Weighted clusters for the transverse-field Ising ferromagnet on the doubled CdSO₄ net, J = (−1, −1, −1), h = 3

Spins 1/2 with Pauli matrices X, Y, Z sit on the infinite doubled CdSO₄ net (two copies, or layers, joined site by site). Its 3D cell has four sites (A1 to A4), and A1(1,0,0) is A1 shifted by (1,0,0) cells. Each cell's ten bonds form three symmetry classes:
class 1, J₁ = −1: A1–A1(1,0,0), A2–A2(0,1,0), A3–A3(0,1,0), A4–A4(1,0,0) (in a layer, making chains)
class 2, J₂ = −1: A1–A2, A1–A2(0,0,1), A3–A4, A3–A4(0,0,−1) (in a layer, making chains)
class 3, J₃ = −1: A1–A4, A2–A3 (rungs, making dimers)
H = Σ J ZᵢZⱼ − h Σ Xᵢ counts each bond once, with h = 3. Bound the ground-state energy per site, e.

Bounds are rounded outwards (lower ones down, upper ones up), and a tiny safety margin can shift even round values. Gaps and percentages come from the printed numbers.

Let z₁, z₂, z₃ be the means of ⟨ZZ⟩ over each class and x that of ⟨X⟩ over the sites. Then e = −z₁ − z₂ − 0.5 z₃ − 3x. A site's X term anticommutes with its half of its bonds, of norm 2.5. Their squares add, so e ≥ −√(3² + 2.5²) ≥ −3.9052.

Any state bounds e from above. These repeat a unit along the given cell vectors, perhaps with commuting or disjoint gates on top, so that interval arithmetic can evaluate them on the infinite lattice.
optimized unit | repeated by | e ≤
four unentangled spins | (1,0,0) (0,1,0) (0,0,1) | −3.4 + 10⁻⁶
four spins with 10 commuting gates exp(−iθSᶻSᶻ), one a bond, in local axes | (1,0,0) (0,1,0) (0,0,1) | −3.4204
one 16-site cluster | (2,−1,0) (1,0,1) (0,2,0) | −3.4122
one 16-site cluster joined by four 4-site gates | (2,−1,0) (1,0,1) (0,2,0) | −3.4191

For Anderson's cluster bound, spread one cell's total couplings, −4 for z₁, −4 for z₂, −2 for z₃ and −12 for x, over the matching terms in a cluster, to make an operator W. Averaged over its symmetry copies, ⟨W⟩ = 4e in the ground state, so e ≥ λ/4 for its lowest eigenvalue λ. The weights can be tuned, and other terms added with weights that cancel over equivalent places, since neither changes that average. These are five of 38 clusters tried with tuned weights, each the best trade-off of bound and simplicity in its size range, except III, picked as a weaker contrast:
I, A1 with its five neighbours and one further site: A1, A1(−1,0,0), A1(1,0,0), A2, A2(0,0,1), A4, A4(−1,0,0)
II, a class-1 bond with seven of its eight neighbours: A1, A1(1,0,0), A4, A4(1,0,0), A1(−1,0,0), A2, A2(0,0,1), A2(1,0,0), A2(1,0,1)
III, A1 with four of its five neighbours and four further sites: A1, A1(1,0,0), A1(−1,0,0), A2, A2(0,0,1), A3, A3(0,0,1), A4(1,0,0), A4(−1,0,0)
IV, a class-3 bond with its eight neighbours: A1, A4, A1(1,0,0), A1(−1,0,0), A4(1,0,0), A4(−1,0,0), A2, A3, A2(0,0,1), A3(0,0,1)
V, a class-3 bond with its eight neighbours and four further sites: A1, A4, A1(1,0,0), A1(−1,0,0), A4(1,0,0), A4(−1,0,0), A2, A3, A2(0,0,1), A3(0,0,1), A1(0,0,1), A1(0,0,−1), A4(0,0,1), A4(0,0,−1)

The table has certified lower bounds on e, with the number of free weights in brackets. The gap is from a row's best bound to the best trial state's energy, relative to that energy's magnitude, 3.4204.
cluster | sites | bonds by class | equal weights | tuned weights | added pair terms | added three-site terms | gap | seconds
I | 7 | 3+2+2 | −3.6444 | −3.4825 (8) | −3.4764 (23) | −3.4756 (83) | 1.6% | 0.8
II | 9 | 3+4+2 | −3.6633 | −3.4641 (10) | −3.4536 (39) | not run | 0.97% | 1
III | 9 | 2+2+4 | −3.8741 | −3.4846 (5) | −3.4819 (19) | −3.4811 (81) | 1.8% | 1
IV | 10 | 4+4+5 | −3.5801 | −3.4557 (4) | −3.4523 (8) | −3.4518 (22) | 0.92% | 2
V | 14 | 4+8+7 | −3.5958 | −3.4442 (7) | −3.4368 (24) | not run | 0.48% | 26
On V, tuned weights close 86% of the gap from −3.5958 and added pair terms 4.2%.

Number the sites of IV from 1 to 10. Each row's terms share its weight evenly.
for | terms | equal weight | mean in a ground state of that W | tuned weight
z₁ | 1–3, 1–4, 2–5, 2–6 | −4 | 0.588 | −4
z₂ | 1–7, 1–9, 2–8, 2–10 | −4 | 0.588 | −4
z₃ | 1–2 | −0.4 | 0.677 | −1.8
z₃ | 3–5, 4–6 | −0.8 | 0.432 | −0.1
z₃ | 7–8, 9–10 | −0.8 | 0.432 | −0.1
x | 1, 2 | −2.4 | 0.508 | −7.4
x | 3, 4, 5, 6 | −4.8 | 0.774 | −2.3
x | 7, 8, 9, 10 | −4.8 | 0.774 | −2.3
Equal weights let x be 0.508 on site 1 but 0.774 on the equivalent site 7. Tuning gives these two terms the weights −3.7 and −0.58, and both means become 0.689 in a mixture of the tuned W's lowest states. With these rounded weights, interval Cholesky factorization proves W ≥ −13.8234, so e ≥ −3.4559. The table's −3.4557 comes from a separate certificate, with the weights tuned to seven decimals.

That optimum still tells apart operators that the lattice makes equivalent. Added terms equalize the set below, the best of up to four tried, using two of the four further free weights.
added terms | mean beforehand | weight
Y₁Y₂ | −0.095 | −0.6
Y₃Y₅, Y₄Y₆ | −0.056 | 0.3
Y₇Y₈, Y₉Y₁₀ | −0.056 | 0.3
The eight earlier weights are now −4, −4, −2.8, 0.4, 0.4, −8.7, −1.6, −1.7. With this rounding, W ≥ −13.8097, so e ≥ −3.4525, a gain of 0.0034. The table's −3.4523 comes from a separate certificate, with all eight free weights tuned to seven decimals.

The best lower bound is the table's entry for V with added pair terms, whose certificate isn't printed. So −3.4368 ≤ e ≤ −3.4204, which is 0.0204 to 0.0368 below the unentangled state's −3.4. Quantum Monte Carlo on 1024 sites at temperature 1/10 gives an uncertified −3.4206 ± 0.0008.
uncertified mean | optimum of cluster V | best trial state | difference × coefficient in e
z₁ | 0.5778 | 0.6150 | −0.0372
z₂ | 0.5742 | 0.6150 | −0.0408
z₃ | 0.5632 | 0.6150 | −0.0259
x | 0.6677 | 0.6277 | 0.1200
The last column adds up to 0.0161, which differs from cluster V's gap of 0.0164 owing to rounding.

Retuning cluster IV, without added terms, at other values of h gives these bounds, beside its uncertified means:
h | e ≥ | z₁ | z₂ | z₃ | x
0 | −2.5001 | 1.00 | 1.00 | 1.00 | 0.00
1 | −2.6005 | 0.96 | 0.96 | 0.96 | 0.20
2 | −2.9077 | 0.83 | 0.83 | 0.83 | 0.42
4 | −4.2578 | 0.30 | 0.30 | 0.25 | 0.88
5 | −5.1780 | 0.19 | 0.19 | 0.15 | 0.95
7 | −7.1114 | 0.11 | 0.11 | 0.08 | 0.98
Used as a trial state at another h, the original ground state has energy e + (−x)(h − 3), which can't be below that row's bound. Since e ≤ −3.4204, h = 4 gives x ≤ (−4.2578 + 3.4204)/(−1) ≤ 0.838 and h = 2 gives x ≥ (−2.9077 + 3.4204)/1 ≥ 0.512.